LiHe₃⁸⁺ as an even chain: a lower bound from the local energy of a combination of Slater functions

An electron moves around these fixed nuclei, with positions (x, y, z) in bohr:
  1: charge 3 at (0, 0, −1.13)
  2: charge 2 at (0, 0, 0.07)
  3: charge 2 at (0, 0, 1.27)
  4: charge 2 at (0, 0, 2.47)
E is the ground-state energy. In atomic units, without the constant repulsion between the nuclei, H = −∇²/2 + V, where V is the sum over the nuclei of −(charge)/(distance from the nucleus). Write Δ for ∇².
A variational calculation with many Gaussians gives E ≈ −7.79 (computed). The task is to prove a lower bound without a basis set.

Terms that are alike share a coefficient, and are written as sums:
  Σ is over all the nuclei
  Σ_C is over nucleus 3
  Σ_K is over the pair (1, 2), 1.2 apart
  Σ_L is over the pair (2, 3), 1.2 apart
Inside a sum, a is the electron's distance from the first nucleus and b from the second. So |∇a| = 1 and Δa = 2/a, and c = ∇a·∇b is the cosine of the angle between the directions to the two nuclei. Also r² = x² + y² + z².

For a positive function P, which may have cusps but no kink across a surface, the local energy of φ = P is
  W = Hφ/φ = V − ΔP/(2P).
For any state ψ, integration by parts gives ⟨ψ|H − W|ψ⟩ = ∫|∇ψ − ψ∇φ/φ|²/2 ≥ 0, so E ≥ inf W (Barta's inequality). If P is a linear combination of fixed functions, W ≥ a given bound is one linear constraint on the coefficients for each point, so the best bound comes from linear programs, and needs no integrals. Only a few constraints are active. Adding a multiple of f to P changes W at the rate ((V − W)f − Δf/2)/P. The sum of these rates, weighted by the active constraints' Lagrange multipliers, is the rate at which the best bound starts to change, so it gives the coefficient's sign. The exception is an f that outgrows P far away, as a negative coefficient would then make P negative. Limits are for ε → 0⁺. Where W diverges, the constraint is that its leading coefficient is not negative, and the rates are those of that coefficient. The rates use the printed coefficients. Multipliers and optimized values are only computed. The multipliers add up to 1, apart from those where W diverges, and negligible ones are left out. “Proved” means that P > 0 and W ≥ the bound were verified for all configurations by interval arithmetic on boxes, with 1/r as a coordinate far away, and with each pole bounded through its coefficient. Proved bounds are rounded down, and the gaps and their percentages come from the bounds and E as printed.

Far away, W tends to −k²/2 if P falls off as exp(−kr), so the bound can only approach E if k ≤ √(−2E) ≈ 3.95. Start with equal orbitals on all the nuclei, P = Σ(exp(−3.4a)). At a nucleus, W has a pole with coefficient 3.4/P minus the charge. For one nucleus of each kind:
  nucleus 1: P ≈ 1.017, coefficient 0.343
  nucleus 2: P ≈ 1.034, coefficient 1.288
  nucleus 3: P ≈ 1.034, coefficient 1.288
  nucleus 4: P ≈ 1.017, coefficient 1.343
No pole is negative, and E ≥ −10.3 is proved, which leaves a gap of 2.5 to the computed E. W is lowest at (0, 0, −0.57), 0.56 from nucleus 1, which is constraint (1).

Each new term comes from a scan of simple ones, with exponents and constants sized from the variational calculation. Every candidate in turn is added, with all the coefficients roughly optimized, and is set aside if that fails or makes them very large. One of the rest is picked by how close its bound comes to the computed E, with a penalty for a long formula. The other candidates shown are sampled afterwards, favouring those that gain, but leaving out any that beat it or nearly tie. Pairs of the candidates shown are tried too, though some may be skipped. A pair is kept only if it looks clearly better than those tried that include the term picked and have no tiny coefficient. These tries are reported only when they are adopted.

Round 1. About 120 candidates are tried for a term βf, including these:
  f = z² exp(−6√(0.5 + r²)), Δf = (2 + 36r²z²/(0.5 + r²) + 6r²z²/((0.5 + r²)√(0.5 + r²)) − 42z²/√(0.5 + r²)) exp(−6√(0.5 + r²)).
  f = z² exp(−3.4√(0.5 + r²))/(0.5 + r²), Δf = (2/(0.5 + r²) − 23.8z²/((0.5 + r²)√(0.5 + r²)) − 14z²/(0.5 + r²)² + 11.56r²z²/(0.5 + r²)² + 17r²z²/((0.5 + r²)²√(0.5 + r²)) + 8r²z²/(0.5 + r²)³) exp(−3.4√(0.5 + r²)).
  f = z exp(−3.4√(0.5 + r²))/(0.5 + r²), Δf = (−17z/((0.5 + r²)√(0.5 + r²)) − 10z/(0.5 + r²)² + 11.56r²z/(0.5 + r²)² + 17r²z/((0.5 + r²)²√(0.5 + r²)) + 8r²z/(0.5 + r²)³) exp(−3.4√(0.5 + r²)).
  f = Σ_L((a + b)² exp(−1.7a − 1.7b)), Δf = Σ_L((4(a + b)/a − 3.4(a + b)²/a + 4(a + b)/b − 3.4(a + b)²/b + 4(1 + c) − 13.6(1 + c)(a + b) + 5.78(1 + c)(a + b)²) exp(−1.7a − 1.7b)). It outgrows P far away, so β ≥ 0.
With all the coefficients optimized again:
  f | rate at (1) | best β | bound
  z² exp(−6√(0.5 + r²)) | 0.062 | 27 | −9.24
  z² exp(−3.4√(0.5 + r²))/(0.5 + r²) | 0.73 | 2.1 | −9.28
  z exp(−3.4√(0.5 + r²))/(0.5 + r²) | −0.91 | −0.51 | −9.93
  Σ_L((a + b)² exp(−1.7a − 1.7b)) | 0.34 | 0.96 | −10.15
Keep z² exp(−6√(0.5 + r²)), so that P = Σ(exp(−3.4a)) + βz² exp(−6√(0.5 + r²)).
With β = 27, E ≥ −9.26 is proved, which leaves a gap of 1.5.
At the optimum, the active constraints are:
  (1) (0, 0, −0.73), 0.40 from nucleus 1: multiplier 0.53
  (2) (0.71, 0, −0.07), 0.72 from nucleus 2: multiplier 0.47

Round 2. About 120 candidates are tried for a term γf, including these:
  f = Σ_K((a + b) exp(−1.7a − 1.7b)), Δf = Σ_K((2/a − 3.4(a + b)/a + 2/b − 3.4(a + b)/b − 6.8(1 + c) + 5.78(1 + c)(a + b)) exp(−1.7a − 1.7b)). It outgrows P far away, so γ ≥ 0.
  f = Σ_L(b exp(−3.4a)), Δf = Σ_L((2/b − 6.8b/a + 11.56b − 6.8c) exp(−3.4a)). It outgrows P far away, so γ ≥ 0.
  f = Σ_C(exp(−3.4a)), Δf = Σ_C((11.56 − 6.8/a) exp(−3.4a)).
  f = Σ_K(b exp(−3.4a)), Δf = Σ_K((2/b − 6.8b/a + 11.56b − 6.8c) exp(−3.4a)). It outgrows P far away, so γ ≥ 0.
  f = Σ_K(exp(−2.72a − 0.68b)), Δf = Σ_K((−5.44/a − 1.36/b + 0.4624(17 + 8c)) exp(−2.72a − 0.68b)).
  f = Σ_K((b − a) exp(−3.4b)), Δf = Σ_K((−2/a + 2/b − 13.6 + 6.8a/b − 11.56a + 11.56b + 6.8c) exp(−3.4b)).
  f = Σ_L(a exp(−3.4b)), Δf = Σ_L((2/a − 6.8a/b + 11.56a − 6.8c) exp(−3.4b)). It outgrows P far away, so γ ≥ 0.
With all the coefficients optimized again:
  f | rates at (1), (2) | weighted sum | best γ | bound
  Σ_K((a + b) exp(−1.7a − 1.7b)) | 0.38, 1.9 | 1.1 | 0.28 | −9.10
  Σ_L(b exp(−3.4a)) | −0.91, 2.4 | 0.65 | 0.10 | −9.21
  Σ_C(exp(−3.4a)) | −0.020, −0.081 | −0.049 | −0.58 | −9.22
  Σ_K(b exp(−3.4a)) | −3.2, −0.10 | −1.7 | no gain (meaning under about 1% of what is left to gain)
  Σ_K(exp(−2.72a − 0.68b)) | 1.7, 0.089 | 0.94 | 0.82 | −9.00
  Σ_K((b − a) exp(−3.4b)) | 1.2, 0.78 | 1.0 | 0.43 | −8.93
  Σ_L(a exp(−3.4b)) | −0.0095, −0.017 | −0.013 | no gain
Keep Σ_K((b − a) exp(−3.4b)), so that P = Σ(exp(−3.4a)) + βz² exp(−6√(0.5 + r²)) + γ Σ_K((b − a) exp(−3.4b)).
With γ = 0.4 and β = 20, E ≥ −8.93 is proved, which leaves a gap of 1.1.

Round 3. So far k = 3.4. Try other values in P = Σ(exp(−ka)) + βz² exp(−6√(0.5 + r²)) + γ Σ_K((b − a) exp(−kb)), optimizing the coefficients for each:
  k = 2.8: −15.45
  k = 3.1: −9.10
  k = 3.4: −8.93
  k = 3.7: −9.48
  k = 3.9: −9.97
So k stays at 3.4.

So far, P = Σ(exp(−3.4a)) + 20z² exp(−6√(0.5 + r²)) + 0.4 Σ_K((b − a) exp(−3.4b))
gives E ≥ −8.93. The gap is 15% of the binding energy, −E.

The search went further. Those steps are left out, as each gained little or was not proved, but they did lead to a better bound. The best one proved is E ≥ −8.85, which leaves a gap of 1.1, and comes from
  P = Σ(exp(−3.4a)) + 26z² exp(−6√(0.5 + r²)) + 0.45 Σ_K((b − a) exp(−3.4b)) − 1.4 Σ_C(exp(−3.4a)/(2 + a)).